Is the CCSD density matrix that of any state? HBSiH⁻ with its H1–B–Si–H2 dihedral at 90°, (8e, 8o)

The model geometry is planar Cs, with these bond lengths in Å: B–Si 1.66; B–H1 1.14; Si–H2 1.25. Angles: H1–B–Si 147°, H2–Si–B 158°. Dihedral: H1–B–Si–H2 0°. From there the two halves turn rigidly about B–Si, until the dihedral H1–B–Si–H2 is 90°. H is the Coulomb Hamiltonian of 8 electrons in the 8 natural orbitals of a singlet CASSCF/cc-pVDZ solution, with 7 inner orbitals kept full. This finite model is defined by its integrals in double precision, and its lower bounds say nothing about the continuum.

Orbitals (main atomic weights):
1: σ(Si–H2); H2 1s 43%, Si 3s 38%
2: σ(B–Si); Si 3p 40%, B 2p 24%, B 2s 16%
3: π(B–Si); Si 3p 58%, B 2p 36%
4: π(B–Si); Si 3p 55%, B 2p 39%
5: π*(B–Si); B 2p 49%, Si 3p 38%
6: π*(B–Si); B 2p 56%, Si 3p 32%
7: σ*(B–Si, Si–H2); Si 3s 38%, B 2p 15%, B 2s 15%
8: σ*(B–Si, Si–H2); Si 3p 45%, H2 1s 20%, non-valence 18%

The determinant Φ with occupations |22220000⟩ lies at −314.5897 hartree. E is H's lowest singlet eigenvalue, in millihartree (mEh) from there, and −E will be called the correlation energy. Which positivity conditions do the CCSD moments break, and does that take the CCSD energy below E?

Energy bounds are rounded outwards (lower ones down, upper ones up), and the Hartree–Fock, MP2, CCSD and CCSD(T) energies towards E. The bounds' gaps, and the percentages that follow, come from the printed numbers.

⟨H⟩ is linear in the one- and two-electron density matrices (the moments), so its minimum under conditions that every state obeys is a lower bound, here certified in interval arithmetic. The minimizing moments are called the optimum. With annihilators a, occupations n = a†a and their total N, ⟨B†B⟩ ≥ 0 for any linear combination B of monomials aa (D), a†a† (Q) or a†a (G). For aaa (T1) or a†aa (T2), the three-electron terms cancel in ⟨B†B + BB†⟩ ≥ 0. The moments are spin-invariant, and obey the sum rules ⟨X(N − 8)⟩ = ⟨XS_z⟩ = 0 for X = 1 or a†a.

Full CI (1,764 singlet functions) gives a state Ψ with the leading weights |22220000⟩ 0.889, |22202000⟩ 0.025, |22020200⟩ 0.021, |22111100⟩ 0.019, |21120110⟩ 0.0064, |21211010⟩ 0.0053. Ψ proves E ≤ −93.506 and is numerically exact, so a lower bound's gap to that is its own slack. MP2, CCSD (iterated from the CISD amplitudes) and CCSD(T) are floating-point values for the same H, on the restricted Hartree–Fock solution that Φ relaxes to. Its HOMO–LUMO gap is 0.41 hartree. In mEh from Φ, it lies at −0.789, MP2 at −75.081, CCSD at −91.553 and CCSD(T) at −92.526.

The CCSD moments are symmetrized matrix elements between its left (Λ) and right states. They obey the sum rules and give its energy, but since the two states differ, squares need not be positive. Like the optima, they are uncertified. In this selection, n with no arrow counts both spins, and S is an orbital's spin.
rounded mean of | Ψ | CCSD | DQG+T1+T2 | DQG
n₁ | 1.984 | 1.985 | 1.984 | 1.978
n₂ | 1.969 | 1.971 | 1.968 | 1.964
n₃ | 1.911 | 1.917 | 1.907 | 1.895
n₄ | 1.903 | 1.908 | 1.900 | 1.888
n₅ | 0.097 | 0.092 | 0.100 | 0.115
n₆ | 0.089 | 0.083 | 0.093 | 0.105
n₇ | 0.038 | 0.036 | 0.039 | 0.042
n₈ | 0.009 | 0.009 | 0.009 | 0.013
a†₅↑a†₅↓a₄↓a₄↑ | −0.160 | −0.159 | −0.162 | −0.171
a†₆↑a†₆↓a₃↓a₃↑ | −0.146 | −0.143 | −0.148 | −0.156
a†₇↑a†₇↓a₂↓a₂↑ | −0.062 | −0.060 | −0.063 | −0.075
S₅·S₆ | −0.013 | −0.014 | −0.015 | −0.019
S₃·S₄ | −0.013 | −0.014 | −0.015 | −0.019

An eigenvalue is the least value of a condition's mean square over B with coefficients of norm 1. For the CCSD moments:
condition | eigenvalue | its operator B
D | −0.00057 | 0.66 a₆↓a₅↑ − 0.66 a₆↑a₅↓ − 0.27 a₅↓a₅↑ + …
Q | −0.00055 | 0.61 a†₄↑a†₄↓ − 0.60 a†₃↑a†₃↓ + 0.34 a†₃↑a†₄↓ − 0.34 a†₃↓a†₄↑ + …
G | −0.00046 | 0.57 a†₄↑a₆↓ − 0.54 a†₃↑a₅↓ − 0.45 a†₃↑a₆↓ − 0.40 a†₄↑a₅↓ + 0.11 a†₃↑a₇↓ + …
T1 | −0.00002 | 0.39 a₈↑a₁↓a₁↑ − 0.28 a₈↑a₃↓a₃↑ − 0.26 a₅↑a₄↑a₃↓ − 0.25 a₆↑a₃↓a₃↑ − 0.24 a₈↑a₂↑a₁↓ + …
T2 | −0.00050 | 0.45 n₅↑a₄↑ + 0.34 n₅↓a₄↑ − 0.26 a†₆↑a₅↑a₃↑ + 0.24 n₆↑a₄↑ + 0.21 n₆↑a₃↑ + …

CCSD violates D, for example on orbitals 1 [σ(Si–H2)], 3, 4 [π(B–Si)] and 5, 6 [π*(B–Si)]. Take B₁ = a₄↑a₁↑, B₂ = a₄↑a₃↑ and B₃ = a₆↑a₅↑.
rounded mean of | Ψ | CCSD
B₁†B₁ = n₁↑n₄↑ | 0.94413 | 0.94627
B₂†B₂ = n₃↑n₄↑ | 0.91154 | 0.91347
B₃†B₃ = n₅↑n₆↑ | 0.00431 | 0.00101
B₁†B₂ = n₄↑a†₁↑a₃↑ | −0.00023 | −0.00011
B₁†B₃ = a†₁↑a†₄↑a₆↑a₅↑ | 0.00644 | 0.00610
B₂†B₃ = a†₃↑a†₄↑a₆↑a₅↑ | −0.03601 | −0.03061
For B = B₁ − 3B₂ − 90B₃, the last column gives ⟨B†B⟩ = 0.94627 + 9×0.91347 + 8100×0.00101 + 6×0.00011 − 180×0.00610 − 540×0.03061 = −0.27824, against 23.45577 in Ψ.

CCSD violates Q, for example on orbitals 2 [σ(B–Si)], 3, 4 [π(B–Si)] and 5, 6 [π*(B–Si)]. Take B₁ = a†₅↑a†₆↑, B₂ = a†₃↑a†₄↑ and B₃ = a†₂↑a†₄↑.
rounded mean of | Ψ | CCSD
B₁†B₁ = (1−n₅↑)(1−n₆↑) = 1 − n₅↑ − n₆↑ + n₅↑n₆↑ | 0.911383 | 0.913419
B₂†B₂ = (1−n₃↑)(1−n₄↑) = 1 − n₃↑ − n₄↑ + n₃↑n₄↑ | 0.004434 | 0.001097
B₃†B₃ = (1−n₂↑)(1−n₄↑) = 1 − n₂↑ − n₄↑ + n₂↑n₄↑ | 0.001925 | 0.000799
B₁†B₂ = a₆↑a₅↑a†₃↑a†₄↑ = a†₃↑a†₄↑a₆↑a₅↑ | −0.036006 | −0.030607
B₁†B₃ = a₆↑a₅↑a†₂↑a†₄↑ = a†₂↑a†₄↑a₆↑a₅↑ | 0.005207 | 0.004621
B₂†B₃ = −(1 − n₄↑)a†₂↑a₃↑ | 0.000142 | 0.000155
For B = B₁ + 25B₂ − 9B₃, the last column gives ⟨B†B⟩ = 0.913419 + 625×0.001097 + 81×0.000799 − 50×0.030607 − 18×0.004621 − 450×0.000155 = −0.019515, against 1.880632 in Ψ.

The lower bounds L are:
conditions | L | gap over −E | seconds
DQ | −492.195 | 426% | 0.4
DQG | −106.030 | 13% | 0.8
DQG+T1 | −99.134 | 6.0% | 1.6
DQG+T1+T2 | −94.455 | 1.0% | 18
Each comes with an identity ⟨H⟩ − L = a sum of squares, which holds for any moments that obey the sum rules. Split by condition, the certificates found give, in mEh:
certificate | moments | D | Q | G | T1 | T2 | rounding | ⟨H⟩ − L
DQ | Ψ | 172.907 | 225.782 | – | – | – | 0.000 | 398.689
DQ | CCSD | 174.770 | 225.873 | – | – | – | −0.001 | 400.642
DQG | Ψ | 1.382 | 2.866 | 8.275 | – | – | 0.001 | 12.524
DQG | CCSD | 1.286 | 2.930 | 10.261 | – | – | 0.000 | 14.477
DQG+T1 | Ψ | 0.215 | 0.170 | 2.318 | 2.924 | – | 0.001 | 5.628
DQG+T1 | CCSD | 0.190 | 0.104 | 4.662 | 2.626 | – | −0.001 | 7.581
DQG+T1+T2 | Ψ | 0.006 | 0.017 | 0.322 | 0.000 | 0.602 | 0.002 | 0.949
DQG+T1+T2 | CCSD | 0.013 | 0.018 | 1.326 | 0.000 | 1.545 | 0.000 | 2.902

CCSD is at least 1.953 mEh above E (about 2.1% of −E), although no state has its moments. CCSD(T) is at least 0.980 mEh above E (about 1.0% of −E). MP2 is at least 18.425 mEh above E (about 20% of −E).